Handy–Bessis bounds for the potential −5/r inside a hard wall at r = 4 (three dimensions, ℓ = 0)

A particle in three dimensions has H = p² + V(r) inside a hard wall at r = 4, with V = −5/r and ħ = 2m = 1. Its angular momentum is ℓ = 0. Bound the lowest level of this sector, E₀.

Bounds, including derived ones, are rounded outwards (lower ones down, upper ones up). Widths and widening factors come from the printed numbers.

The reduced radial function u obeys −u″ + Uu = Eu, with U = V, and vanishes at the origin like r. The lowest state has no node, so μₜ = ∫rᵗ Gu dr, with G = r, are the moments of a positive measure. For a test function Gh, (H − E)Gh = GR with
  R = −h″ − 2r⁻¹h′ + (−5r⁻¹ − E)h.
At E = E₀, ∫GRu dr = −σh(4), where σ = r |u′| at r = 4. Taking h = rᵗ gives
  −Eμₜ − 5μₜ₋₁ − t(t + 1)μₜ₋₂ + σ·4ᵗ = 0
With μ₀ = 1, in terms of E and μ₁,
  σ = (25 − 2E + 5Eμ₁)/18
  μ₋₁ = (5 − 4E + Eμ₁)/18

Their Hankel matrix must be positive, also when weighted by 4r⁻¹ − 1. Where that fails, some h has R > 0 and is not negative at a wall, which the integral above forbids at E₀. At E = −7.4,
  h = r⁶ − 13r⁵ + 68r⁴ − 183r³ + 278r² − 235r + 93.6
  h′ = 6r⁵ − 65r⁴ + 272r³ − 549r² + 556r − 235
  h″ = 30r⁴ − 260r³ + 816r² − 1098r + 556
  R = 7.4r⁶ − 101.2r⁵ + 526.2r⁴ − 1304.2r³ + 1612.2r² − 933r + 199.64 + 2r⁻¹
R is positive for 0 < r < 4, with minimum 2.0 at r ≈ 0.657. As h > 0 too, the local energy E + R/h exceeds E, and E₀ > −7.4 (Barta).
At E = −6.35,
  h = r⁸ − 19r⁷ + 154r⁶ − 705r⁵ + 2036r⁴ − 3908r³ + 5034r² − 4093r + 1636
  h′ = 8r⁷ − 133r⁶ + 924r⁵ − 3525r⁴ + 8144r³ − 11724r² + 10068r − 4093
  h″ = 56r⁶ − 798r⁵ + 4620r⁴ − 14100r³ + 24432r² − 23448r + 10068
  R = 6.35r⁸ − 125.65r⁷ + 1000.9r⁶ − 4182.75r⁵ + 9985.6r⁴ − 13845.8r³ + 10785.9r² − 4264.55r + 649.6 + 6r⁻¹
R is positive for 0 < r < 4, with minimum 1.2 at r ≈ 1.44. Also h > 0, so E₀ > −6.35.
At E = −5.8,
  h = −r⁶ + 13r⁵ − 70r⁴ + 204r³ − 346r² + 334r − 145.5
  h′ = −6r⁵ + 65r⁴ − 280r³ + 612r² − 692r + 334
  h″ = −30r⁴ + 260r³ − 840r² + 1224r − 692
  R = −5.8r⁶ + 80.4r⁵ − 429r⁴ + 1143.2r³ − 1626.8r² + 1219.2r − 437.9 + 59.5r⁻¹
R is positive for 0 < r < 4, with minimum 0.40 at r ≈ 1.31. Here h(4) = 6.5, and h changes sign at r ≈ 1.65. Kept only where h < 0, so that hR < 0, the test function is a trial state of energy below E, so E₀ < −5.8.
At E = −6.2,
  h = −r⁸ + 18r⁷ − 141r⁶ + 636r⁵ − 1841r⁴ + 3590r³ − 4729r² + 3931.3r − 1593.6
  h′ = −8r⁷ + 126r⁶ − 846r⁵ + 3180r⁴ − 7364r³ + 10770r² − 9458r + 3931.3
  h″ = −56r⁶ + 756r⁵ − 4230r⁴ + 12720r³ − 22092r² + 21540r − 9458
  R = −6.2r⁸ + 116.6r⁷ − 892.2r⁶ + 3640.2r⁵ − 8672.2r⁴ + 12383r³ − 10449.8r² + 4939.06r − 1162.82 + 105.4r⁻¹
R is positive for 0 < r < 4, with minimum 0.78 at r ≈ 0.942. Here h(4) = 35.6, and h changes sign at r ≈ 2.28, so E₀ < −6.2.
The table has the best bounds found as more moments are used, each with an exactly checked h. Diagonalization guides the search for E. The interval's width is relative to the first excitation energy in this sector, E₁ − E₀ ≈ 4.84.

moments up to | matrix size | E₀ | width | seconds
r² | 2 | [−25.2, −1.9] | 4.8 | 0.05
r⁴ | 3 | [−9.9, −4.4] | 1.1 | 0.03
r⁶ | 4 | [−7.1, −5.91] | 0.25 | 0.03
r⁸ | 5 | [−6.33, −6.212] | 0.024 | 0.03
r¹⁰ | 6 | [−6.2544, −6.2473] | 0.0015 | 0.04
r¹² | 7 | [−6.25019, −6.24986] | 6.8×10⁻⁵ | 0.04
r¹⁴ | 8 | [−6.249998, −6.2499861] | 2.5×10⁻⁶ | 0.05
r¹⁶ | 9 | [−6.24999097, −6.24999066] | 6.4×10⁻⁸ | 0.05

With moments up to r⁸: leaving out the matrix weighted by 4r⁻¹ − 1 widens the interval to [−6.41, 0.1], by a factor of 55, partly because the search misses an excluded range of E nearer E₀.

Let E* be the lowest level for ℓ = 1. With test functions r² h, and now μₜ = ∫rᵗ r² u dr and σ = r² |u′| at r = 4,
  R = −h″ − 4r⁻¹h′ + (−5r⁻¹ − E)h
  −Eμₜ − 5μₜ₋₁ − t(t + 3)μₜ₋₂ + σ·4ᵗ = 0
  σ = (25 − 4E + 5Eμ₁)/16
  μ₋₁ = (5 − 4E + Eμ₁)/16
At E = −1.53,
  h = r⁶ − 20r⁵ + 171r⁴ − 817r³ + 2361r² − 4024.5r + 3218.5
  h′ = 6r⁵ − 100r⁴ + 684r³ − 2451r² + 4722r − 4024.5
  h″ = 30r⁴ − 400r³ + 2052r² − 4902r + 4722
  R = 1.53r⁶ − 35.6r⁵ + 307.63r⁴ − 1305.01r³ + 2909.33r² − 3256.485r + 1436.805 + 5.5r⁻¹
R is positive for 0 < r < 4, with minimum 0.48 at r ≈ 2.99. Also h > 0, so E* > −1.53.
At E = −1.3,
  h = −r⁴ + 15r³ − 88r² + 242r − 263.8
  h′ = −4r³ + 45r² − 176r + 242
  h″ = −12r² + 90r − 176
  R = −1.3r⁴ + 24.5r³ − 161.4r² + 484.6r − 672.94 + 351r⁻¹
R is positive for 0 < r < 4, with minimum 0.39 at r ≈ 1.66. Here h(4) = 0.2, and h changes sign at r ≈ 3.91, so E* < −1.3.
Moments up to r¹⁶ put E* in [−1.48574432, −1.48574431], and E* − E₀ in [4.76424634, 4.76424666].